A biaxial molecular magnet of spin 33/2 in a field along its medium axis: bounds from sums of squares

A giant spin has the anisotropy D S_z² + E′(S_x² − S_y²), with D = 1 and E′ = 0.3, so that y is its easy axis and z its hard one. The Zeeman field is (40, 0, 0). On the 34 states of S = 33/2, with [S_x, S_y] = iS_z,
H = 0.3 S_x² − 0.3 S_y² + S_z² − 40 S_x.
Bound the lowest eigenvalue E.

Bounds are rounded outwards (lower ones down, upper ones up). Gaps and percentages come from the printed numbers, unless stated otherwise.

A coherent state along the unit vector n has ⟨S_x²⟩ = 264 n_x² + 8.25, so ⟨H⟩ = 79.2 n_x² − 79.2 n_y² + 264 n_z² − 660 n_x + 8.25. At n = (1, 0, 0), E ≤ −572.55. At the unrounded minimum the curvatures of ⟨H⟩/S are 20.80 and 62.40, so harmonic fluctuations would lower its −572.550 by (√62.40 − √20.80)²/4, to −575.337 (uncertified). With m the projection on the unrounded best n, the states m = 31/2 and 29/2 lie 41.6 and 83.1 above m = 33/2, and |⟨33/2|H|29/2⟩| ≈ 14.9. Mixing m ≥ 29/2 gives E ≤ −575.152, m ≥ 25/2 gives E ≤ −575.376 and m ≥ 17/2 gives E ≤ −575.392.

Berezin–Lieb. H is an integral over coherent-state projectors, which resolve the identity, of a function found by S_x → 17.5 n_x and S_x² → 17.5·18 n_x² − 8.75. So E is at least that function's minimum on the sphere. The function is 94.5 n_x² − 94.5 n_y² + 315 n_z² − 700 n_x − 8.75. Adding 255.15 (n² − 1) and completing squares, E ≥ −8.75 − 255.15 − 350²/349.65 ≥ −614.26.

Real squares. Adding 0.88 times the Casimir S_x² + S_y² + S_z² = 288.75 gives H + 254.1 = 1.18 S_x² + 0.58 S_y² + 1.88 S_z² − 40 S_x. Completing each square, E ≥ −254.1 − 20²/1.18 ≥ −593.09. Equality would need the sharp values S_x ≈ 16.9, S_y = 0 and S_z = 0, against ΔS_y ΔS_z ≥ |⟨S_x⟩|/2 ≈ 8.45.

Complex squares are positive too, and bring in the commutators:
A = 1.185 S_x − 19.475, A†A = 1.404225 S_x² − 46.15575 S_x + 379.275625,
B = 1.885 S_z − 1.05 iS_y, B†B = 1.1025 S_y² + 3.553225 S_z² − 1.97925 S_x.
With 0.885 times the Casimir,
H + 255.54375 = 1.185 S_x² + 0.585 S_y² + 1.885 S_z² − 40 S_x = A†A/1.185 + B†B/1.885 + r S_y² − 19.475²/1.185,
where r = 0.585 − 1.05²/1.885 ≈ 0.00012 > 0. So E ≥ −255.54375 − 19.475²/1.185 ≥ −575.61.

Diagonalization gives E ≤ −575.39272, which is about 2.84 below the best coherent state's −572.550. Gaps are shares of that 2.84. The ground state's unrounded moments give ⟨A†A/1.185⟩ ≈ 0.19, ⟨B†B/1.885⟩ ≈ 0.020 and ⟨r S_y²⟩ ≈ 0.0017. The harmonic estimate is too high by 2.0%. The best sums of squares of polynomials of degree d in the spin give these bounds, beside the (uncertified) moments of their dual solutions. Each row has its own certificate, which isn't printed, so d = 1 can beat the rounded squares above.
d | operators | E ≥ | gap | ⟨S_x²⟩ | ⟨S_y²⟩ | ⟨S_z²⟩ | ⟨S_x⟩ | time
1 | 4 | −575.60536 | 7.5% | 269.45 | 14.72 | 4.58 | 16.42 | 20 ms
2 | 9 | −575.39273 | 0.00035% | 269.88 | 14.08 | 4.79 | 16.42 | 50 ms
exact | – | −575.39273 | – | 269.88 | 14.08 | 4.79 | 16.42 | –

For other spins, with the linear terms multiplied by S/16.5, the energy, that scale and each method's gap are below. The row S = 33/2 uses the figures above, and the others unrounded ones.
S | E ≤ | scale | Berezin–Lieb | real squares | d = 1 | d = 2
4 | −33.19 | 0.602 | 1584% | 694% | 33% | ≤0.01%
8 | −134.46 | 1.32 | 1439% | 646% | 16% | ≤0.01%
33/2 | −575.39 | 2.84 | 1369% | 623% | 7.5% | 0.00035%
33 | −2307.56 | 5.81 | 1334% | 612% | 3.7% | ≤0.01%
66 | −9241.86 | 11.8 | 1318% | 606% | 1.8% | ≤0.01%